A particle in a convex hexagon

The vertices are A(0, 0), B(1, 0), C(3, 2), D(3, 3), E(1, 2) and F(0, 1). Bound the lowest eigenvalue λ of the continuum −∇² with hard walls.

Bounds are rounded outwards (lower ones down, upper ones up), and mean energies are rounded up. Gaps and errors come from the printed bounds.

Each side has a linear function d that vanishes on it, and a point's distance from it is d/|∇d|.

side | function | length | value at (1, 1) | length/distance
AB | d₁ = y | 1 | 1 | 1
BC | d₂ = y + 1 − x | 2√2 | 1 | 4
CD | d₃ = 3 − x | 1 | 2 | 1/2
DE | d₄ = x + 3 − 2y | √5 | 2 | 5/2
EF | d₅ = x + 1 − y | √2 | 1 | 2
FA | d₆ = x | 1 | 1 | 1

The area is S = 4.5, the perimeter P = 9.4787, and the last column adds up to Q = 11.000. As d₂ + d₅ = 2, the inradius is R ≤ 2/(√2 + √2) ≤ 0.7072. With j = 2.4048255… the first zero of J₀, the classical inequalities for convex regions give:

name | inequality | bound
Hersch | λ ≥ (π/2R)² | 4.933
Makai | λ ≥ (πP/4S)² | 2.736
Faber–Krahn | λ ≥ πj²/S | 4.037
Pólya–Szegő | λ ≤ j²Q/2S | 7.069
Pólya | λ ≤ (πP/2S)² | 10.95

Next, |∇ψ|² = (5/32)(∂xψ + 2∂yψ)² + (7/96)(3∂xψ − 2∂yψ)² + (1/48)(3∂xψ + 2∂yψ)². The longest chords in these directions are (4/3)×(1, 2) (between B and (7/3, 8/3)), (2/5)×(3, −2) (between F and (6/5, 1/5)) and 1×(3, 2) (between F and D). On a chord t×v, the squared derivative along v costs at least π²/t², so λ ≥ π²(45/512 + 175/384 + 1/48) ≥ 5.570.

Barta's bound is the infimum of −∇²φ/φ for a positive φ. With φ = d₁^0.15 d₂^0.8 d₃^0.2 d₄^0.2 d₅^0.65 d₆^0.3 that ratio is

0.1275/d₁² + 0.32/d₂² + 0.16/d₃² + 0.8/d₄² + 0.455/d₅² + 0.21/d₆² − 0.24/(d₁d₂) + 0.12/(d₁d₄) + 0.195/(d₁d₅) − 0.32/(d₂d₃) + 0.96/(d₂d₄) + 2.08/(d₂d₅) + 0.48/(d₂d₆) + 0.08/(d₃d₄) + 0.26/(d₃d₅) + 0.12/(d₃d₆) − 0.78/(d₄d₅) − 0.12/(d₄d₆) − 0.39/(d₅d₆).

Exact Bernstein coefficients on 14 triangles show it to be at least 3.56. At (1.2, 1.2), where d = (1.2, 1, 1.8, 1.8, 1, 1.2), it is 3.570. This bound is below Hersch's.

Crouzeix–Raviart elements prove λ₂ ≥ 9.46, so Temple's bound is mean − variance/(9.46 − mean). The trial states are d₁d₂d₃d₄d₅d₆ times a polynomial. The mean energy and variance below belong to the polynomial that is best for Temple, and Rayleigh's upper bound has its own.

degree | terms | mean | variance | Temple | Rayleigh | gap/Rayleigh | time
0 | 1 | 7.242 | 21.6 | no bound | 7.242 | – | 5 ms
1 | 3 | 6.723 | 19.3 | no bound | 6.616 | – | 7 ms
2 | 6 | 6.5805 | 18.3955 | 0.192 | 6.431 | 97% | 10 ms
4 | 15 | 6.463 | 13.85 | 1.841 | 6.304 | 71% | 20 ms
6 | 28 | 6.455 | 10.27 | 3.037 | 6.277 | 52% | 30 ms
8 | 45 | 6.474 | 8.472 | 3.636 | 6.2663 | 42% | 40 ms

Lehmann–Goerisch with 781 quintic finite-element functions gives 6.257026 ≤ λ ≤ 6.257040. Measured from the latter, Temple's error at degree 8 is about 280 times Rayleigh's. At E, with 161.6°, ψ grows as r^1.11, but these polynomials as r².